Second-order bounds on the C2–N8 spin correlation in isocytosine

Isocytosine, C₄H₅N₃O, has the SMILES Nc1nccc(=O)[nH]1, whose order numbers its heavy atoms. It is held planar, with these (y, z) in Å: N1 (−0.98, 2.07), C2 (−0.28, 0.91), N3 (1.04, 0.95), C4 (1.67, −0.25), C5 (1.06, −1.48), C6 (−0.38, −1.56), O7 (−1.10, −2.55), N8 (−0.98, −0.27), H on N1 (−1.99, 2.11), H on N1 (−0.46, 2.93). The other hydrogens lie on the outer bisectors, with C–H = 1.09 Å and N–H = 1.01 Å. Ĥ is the Coulomb Hamiltonian of 10 π electrons (48 more are frozen) in 8 orbitals: π₁² π₂² π₃² π₄² π₅² of Hartree–Fock (RHF) in cc-pVDZ, and the 3 virtual π combinations closest to the STO-3G space. Its rounded integrals define a finite-basis problem, not the continuum one. Energies are in Eh, with totals counted from E(RHF) = −392.650 Eh. The Fock levels are π₁ −0.635 (30% on N8), π₂ −0.538 (30% on O7), π₃ −0.460 (31% on N3), π₄ −0.431 (46% on N8), π₅ −0.316 (41% on C5), π₆ 0.199 (36% on C4), π₇ 0.255 (30% on C2) and π₈ 0.425. Percentages are uncertified weights of orbitals on atoms and, below, of vectors in excitations i → a of the RHF determinant (only the largest are listed).

ψ is the lowest of 1176 ¹A′ states (in Cs), and A is the C2–N8 spin correlation, the scalar product of the π spins on the two atoms. Operators are projected on these states. Atomic orbitals are the valence STO-3G functions, projected on the active orbitals and Löwdin-orthogonalized. Enclose ⟨A⟩ in ψ with a width quadratic in the error of the trial states φ: the normalized Møller–Plesset wavefunctions through a given order. A sharp floor under the second level may be used. Bounds are rounded outwards. Widths are taken from the printed bounds; other table entries, intermediate steps and diagnostics use unrounded values.

As exceptions, shares of the width and ratios quoted in the text come from the printed numbers. The bound s on the sine of φ's angle to ψ is rounded up.

On the ¹A′ states, verified factorizations give A₋ = −0.75 ≤ A ≤ A₊ = 0.25. The second ¹A′ level (74% π₅ → π₆), rounded down, is β = 0.201. A verified Cholesky factorization of Ĥ − β plus a rank-one term proves that only ψ lies below it (this step needs the whole matrix, and is not timed below). Let E and a be the means in φ, r = (Ĥ − E)φ, σ = ‖r‖ and f = (A − a)φ. By Temple and Eckart, the sine of φ's angle to ψ is at most s = σ/√(σ² + (β − E)²).

For x ⊥ φ, subtracting [Ĥ, |x⟩⟨φ| − |φ⟩⟨x|] from A leaves ⟨A⟩ unchanged since ψ is an eigenstate (the hypervirial theorem). In φ, the mean becomes a′ = a − 2⟨r, x⟩ and the spread ρ = ‖f − Kx‖, where K is Ĥ − E projected off φ. Splitting ψ along and across φ then puts ⟨A⟩ between a′ ∓ 2sρ + s²(A∓ − a′ ∓ 2σ‖x‖), and solving Kx ≈ f removes the term linear in s.

Order 4 has E = −0.0591 and σ = 0.01388, so s = 0.01388/√(0.01388² + 0.2601²) ≈ 0.0533. It has a = −0.10724, ‖f‖ = 0.2827 and ⟨r, f⟩ = 0.000164. On f, K has mean 0.65511 and root mean square 0.73812, so the best multiple is x = (0.65511/0.73812²) f = 1.20 f, with ρ = 0.2827×√(1 − (0.65511/0.73812)²) ≈ 0.130. With x minimizing ρ among m vectors f, Kf, …:
m | ms | ρ | ‖x‖ | a′ | 2sρ | lower | upper
0 | – | 0.283 | 0 | −0.10724 | 0.0301 | −0.140 | −0.076
1 | 5 | 0.130 | 0.340 | −0.10764 | 0.0139 | −0.124 | −0.092
2 | 13 | 0.0604 | 0.507 | −0.10739 | 0.00644 | −0.116 | −0.099
4 | 21 | 0.0192 | 0.588 | −0.10689 | 0.00205 | −0.1109 | −0.1037
8 | 29 | 0.00285 | 0.609 | −0.10654 | 0.000304 | −0.1088 | −0.1051
16 | 42 | 3.43×10⁻⁵ | 0.610 | −0.10649 | 3.66×10⁻⁶ | −0.1084 | −0.1054

At m = 16 the bounds are −0.10649 − 3.66×10⁻⁶ − 0.00284×(0.644 + 0.017) and −0.10649 + 3.66×10⁻⁶ + 0.00284×(0.356 + 0.017). The two terms in ρ are then 0.24% of the width, against 94% at m = 0. The last x is 22% π₄ → π₇, 15% π₄ → π₆ and 13% π₅ → π₆, and its largest contributions to a′ − a are 0.00079 (π₅ → π₆), 0.00022 (π₃ → π₇) and −0.00021 (π₄ π₅ → π₆ π₇).

Diagonalization gives −0.106467, from which these errors are counted. Each row uses the first m within 15% of its best width (before clipping to A's range), and the last column divides its width by 0.0168, the distance from RHF's −0.0897 to the uncertified true −0.1065 (A₋ or A₊ marks a bound no better than that):
φ | dimension | σ | s | error of a | of the last a′ | width at m = 0 | m used | lower | upper | relative width
RHF | 1 | 0.236 | 0.762 | 0.017 | −0.00082 | 1.0 | 4 | −0.69 | A₊ | 56
order 1 | 136 | 0.0897 | 0.339 | 0.0060 | −0.00036 | 0.49 | 8 | −0.20 | −0.05 | 8.9
order 2 | 901 | 0.0455 | 0.174 | 0.0013 | −0.00018 | 0.24 | 8 | −0.130 | −0.093 | 2.2
order 3 | 1176 | 0.0249 | 0.0955 | −0.00036 | −7.2×10⁻⁵ | 0.13 | 8 | −0.114 | −0.102 | 0.71
order 4 | 1176 | 0.0139 | 0.0533 | −0.00078 | −2.6×10⁻⁵ | 0.064 | 16 | −0.1084 | −0.1054 | 0.18
order 6 | 1176 | 0.00432 | 0.0166 | −0.00055 | −2.7×10⁻⁶ | 0.020 | 16 | −0.10665 | −0.10636 | 0.017
order 8 | 1176 | 0.00130 | 0.00500 | −0.00024 | −2.0×10⁻⁷ | 0.0058 | 16 | −0.106484 | −0.106458 | 0.0015

From order 1 to order 8, s falls 68-fold, the plain width 84-fold and the corrected one 5800-fold. The RHF value, −0.0896646, is first excluded by order 2, and order 8 proves that correlation in this space lowers ⟨A⟩ by 0.016793 to 0.016820. ⟨A⟩ is negative, as order 1 is the first to prove.

Changing C6–O7 from 1.22 Å (moving its two sides rigidly), with new orbitals, order 8 gives:
C6–O7 | RHF | range | s | m | ρ | a′ | lower | upper
1.10 Å | −0.09 | [−0.75, 0.25] | 0.0043 | 16 | 2.5×10⁻⁵ | −0.103747 | −0.103760 | −0.103740
1.30 Å | −0.09 | [−0.75, 0.25] | 0.0055 | 16 | 2.3×10⁻⁵ | −0.108691 | −0.108711 | −0.108679
1.50 Å | −0.091 | [−0.75, 0.25] | 0.0062 | 16 | 5.5×10⁻⁵ | −0.116906 | −0.116931 | −0.116890

So ⟨A⟩ falls at each step from 1.10 Å to 1.50 Å.